Three different atoms in a one-dimensional trap

Atoms A, B and C of masses 1, 2 and 3 move on a continuous line, each in a harmonic trap with ħ = ω = 1. Pairs repel by gδ(x − x′), with g(AB) = 10, g(AC) = 3 and g(BC) = 1. E is the lowest level of even parity of the internal motion, without the centre of mass's ½.

Bounds are rounded outwards (lower ones down, upper ones up). Gaps come from the printed numbers.

In mass-scaled coordinates this is a plane oscillator, where a pair of reduced mass μ makes a δ line of strength γ = g√μ: 10√(2/3) = 8.1650 for AB, 3√(3/4) = 2.5981 for AC and 1√(6/5) = 1.0954 for BC. Each ordering fills a wedge of angle φ, with cos²φ = (2/3) × (3/4)/1² = 1/2 (45.00°) for BAC, cos²φ = (2/3) × (6/5)/2² = 1/5 (63.43°) for ABC and cos²φ = (3/4) × (6/5)/3² = 1/10 (71.57°) for ACB. Free levels are 1, 3, 3, 3, 5, 5, 5, 5, …, and hard cores on all three pairs give 1 + 180°/71.57° in ACB, so 1 ≤ E ≤ 3.516.

In the free state with (0, 0) quanta along and across AB, √π V = 8.1650 + 2.5981 + 1.0954 ≈ 11.859, so first order estimates 1 + 11.859/√π = 7.691, beyond even the hard-core value.

Weinstein weakens each line by letting it act on only n Hermite modes. With G their free resolvent, each negative eigenvalue of 1/γ + G(ε) is a level lifted above ε. Take ε = 2.27 and the mode exp(−x²/2), which leaves 1.77 for the motion across. On one line G = Γ(−0.635)/2Γ(−0.135) = 0.2359. Between lines √π G = Σⱼ C(2j, j) 4⁻ʲ cos²ʲφ/(2j + 1 − ε):
AB and AC: −1/1.27 + (1/4)/0.73 + (3/32)/2.73 + (5/128)/4.73 + (35/2048)/6.73 + …, so the whole series gives G = −0.2248
AB and BC: −1/1.27 + (1/10)/0.73 + (3/200)/2.73 + (1/400)/4.73 + (7/16000)/6.73 + …, so G = −0.3635
AC and BC: −1/1.27 + (1/20)/0.73 + (3/800)/2.73 + (1/3200)/4.73 + 2.73×10⁻⁵/6.73 + …, so G = −0.4048.
On AB, AC and BC, 1/γ + G = [[0.1225 + 0.2359, −0.2248, −0.3635], [−0.2248, 0.3849 + 0.2359, −0.4048], [−0.3635, −0.4048, 0.9129 + 0.2359]], with eigenvalues −0.0092, 0.720 and 1.42. Of one free level under 2.27, none can stay, so E ≥ 2.27. At 2.32, [[0.406, −0.193, −0.341], [−0.193, 0.668, −0.385], [−0.341, −0.385, 1.196]] lifts zero of one, too few.

Rayleigh–Ritz with polynomials in each wedge's polar coordinates gives upper bounds. Gaps are relative to the shift from 1, about 1.64.
n | trial functions | lower | upper | gap | time
1 | 7 | 2.27 | 2.74 | 29% | 0.12 s
2 | 19 | 2.609 | 2.642 | 2.0% | 0.14 s
4 | 61 | 2.6353 | 2.6404 | 0.31% | 0.17 s
8 | 127 | 2.6391 | 2.6404 | 0.079% | 0.24 s
16 | 271 | 2.64000 | 2.64036 | 0.022% | 0.49 s
32 | 433 | 2.64024 | 2.64036 | 0.0073% | 1.2 s
So 2.64024 ≤ E ≤ 2.64036. Eight modes give 2.034 without AB (whose trial ⟨V⟩ is 0.060), 2.181 without AC (whose trial ⟨V⟩ is 0.135) and 2.163 without BC (whose trial ⟨V⟩ is 0.310).

The same methods enclose the other low levels of this symmetry.
level | free | bounds (lower at n = 8) | all cores hard
second | 3 | [3.531869, 3.531875] | 1 + 180°/63.43° ≈ 3.838 in ABC
third | 3 | [4.31866, 4.31884] | 1 + 180°/45.00° ≈ 5.000 in BAC
fourth | 3 | [4.5416, 4.5453] | 3 + 180°/71.57° ≈ 5.515 in ACB
fifth | 5 | [5.273139, 5.273159] | 3 + 180°/63.43° ≈ 5.838 in ABC
sixth | 5 | [5.509991, 5.510014] | 1 + 360°/71.57° ≈ 6.030 in ACB

Scaling all couplings:
g(AB), g(AC), g(BC) | lower at n = 16 | upper
1, 0.3, 0.1 | 1.512906 | 1.512941
5, 1.5, 0.5 | 2.28576 | 2.28607
20, 6, 2 | 2.97202 | 2.97230
100, 30, 10 | 3.405529 | 3.405582